The transverse-field Ising model on a triangular orthobicupola, at Γ = 1

With Pauli matrices on 12 sites, H = C − Γ Σ Xᵢ and C = Σ J ZᵢZⱼ over 24 bonds:
J = 1 on the path 1–2–…–6, 1–6, 1–7, 1–10, 2–7, 2–10, 3–8, 3–11, 4–8, 4–11, 5–9, 5–12, 6–9, 6–12, 7–8, 7–9, 8–9, 10–11, 10–12, 11–12
Bound the lowest energy E₀.

Bounds are rounded outwards (lower ones down, upper ones up), and the values g(b) are rounded down before they are summed. Errors come from the printed bounds.

C is least, −12, in 30 configurations, such as {3,4,6,7,10} down, which frustrates 1–2, 3–4, 5–9, 5–12, 8–9, 11–12. So −12 − 12×1 = −24 ≤ E₀ ≤ −12. Give each site half of its bonds' energy, of size at most ½Σ|J|. Xᵢ anticommutes with that, so E₀ ≥ −12×√(1² + 2²) ≥ −26.833. That ignores frustration. Sharing out only 0.3C, and bounding the rest by C's minimum, E₀ ≥ −0.7×12 − 12×√(1² + 0.6²) ≥ −22.395.

No off-diagonal element is positive, so E₀ ≥ min Hψ/ψ over configurations, for any ψ > 0 (Barta). Take ψ = r^(C/2) with r = 0.727. If flipping site i raises C by 2bᵢ, then Hψ/ψ = Σ g(bᵢ) with g(b) = −b/2 − 0.727ᵇ, which is at least −2.28 at b = 4, −1.529 at 2, −1 at 0, −0.893 at −2, −1.58 at −4. The worst configuration at each value of C:
C | configurations | down spins of the worst | Hψ/ψ
−12 | 30 | {3,4,6,7,10} | 3g(4) + 6g(2) + 3g(0) ≥ −19.014
−8 | 342 | {3,6,7,10} | 4g(4) + 2g(2) + 4g(0) + 2g(−2) ≥ −17.964
−4 | 1098 | {3,4,7,10} | 2g(4) + 5g(2) + g(0) + 3g(−2) + g(−4) ≥ −17.464
0 | 1360 | {3,7,10} | 3g(4) + g(2) + 3g(0) + 3g(−2) + 2g(−4) ≥ −17.208
4 | 786 | {3,4,7} | g(4) + 3g(2) + 2g(0) + 3g(−2) + 3g(−4) ≥ −16.286
8 | 384 | {3,7} | 2g(4) + 2g(0) + 4g(−2) + 4g(−4) ≥ −16.452
12 | 70 | {1,2} | 2g(2) + 2g(0) + 2g(−2) + 6g(−4) ≥ −16.324
16 | 24 | {1} | g(4) + 4g(−2) + 7g(−4) ≥ −16.912
24 | 2 | {} | 12g(−4) ≥ −18.96
So Barta's bound is E₀ ≥ −19.014.

The eigenvector certifies −17.02550 ≤ E₀ ≤ −17.02549. It has mean X ≈ 0.64, and weight ≈ 0.51 on the 30 minima of C. Optimized Barta and Rayleigh bounds, with sizes counted after symmetry, and errors from that upper end relative to the 5.02549 that it gains below −12:
  log ψ ∝ C (1 parameter): −19.007 (39%) and −16.642 (7.6%)
  a weight per bond (4 parameters): −18.604 (31%) and −16.803 (4.4%)
  + ZᵢZⱼ at distance 2 (8 parameters): −17.444 (8.3%) and −16.999 (0.53%)
  + all ZᵢZⱼ (10 parameters): −17.375 (7.0%) and −17.007 (0.37%)
  + any function of each bᵢ (14 parameters): −17.202 (3.5%) and −17.011 (0.29%)
Minimizing ⟨H⟩ subject only to ⟨O†O⟩ ≥ 0 needs no enumeration. It gives −18.155 (22%; 32 moments) with O spanned by 1 and single Paulis, −17.943 (18%; 79 moments) with bond ZZ too and −17.127 (2.0%; 564 moments, 0.7 s) with all bond strings.

The two simple lower bounds at other fields, each retuned, with wC shared out among the sites and the rest bounded by C's minimum:
Γ | w | anticommutation ≥ | r | Barta ≥ | E₀ ≤
0.25 | 0.05 | −14.64 | 0.533 | −13.24 | −12.76
3 | 0.85 | −43.18 | 0.8673 | −39.64 | −37.78
10 | 1 | −122.38 | 0.9533 | −121.31 | −120.57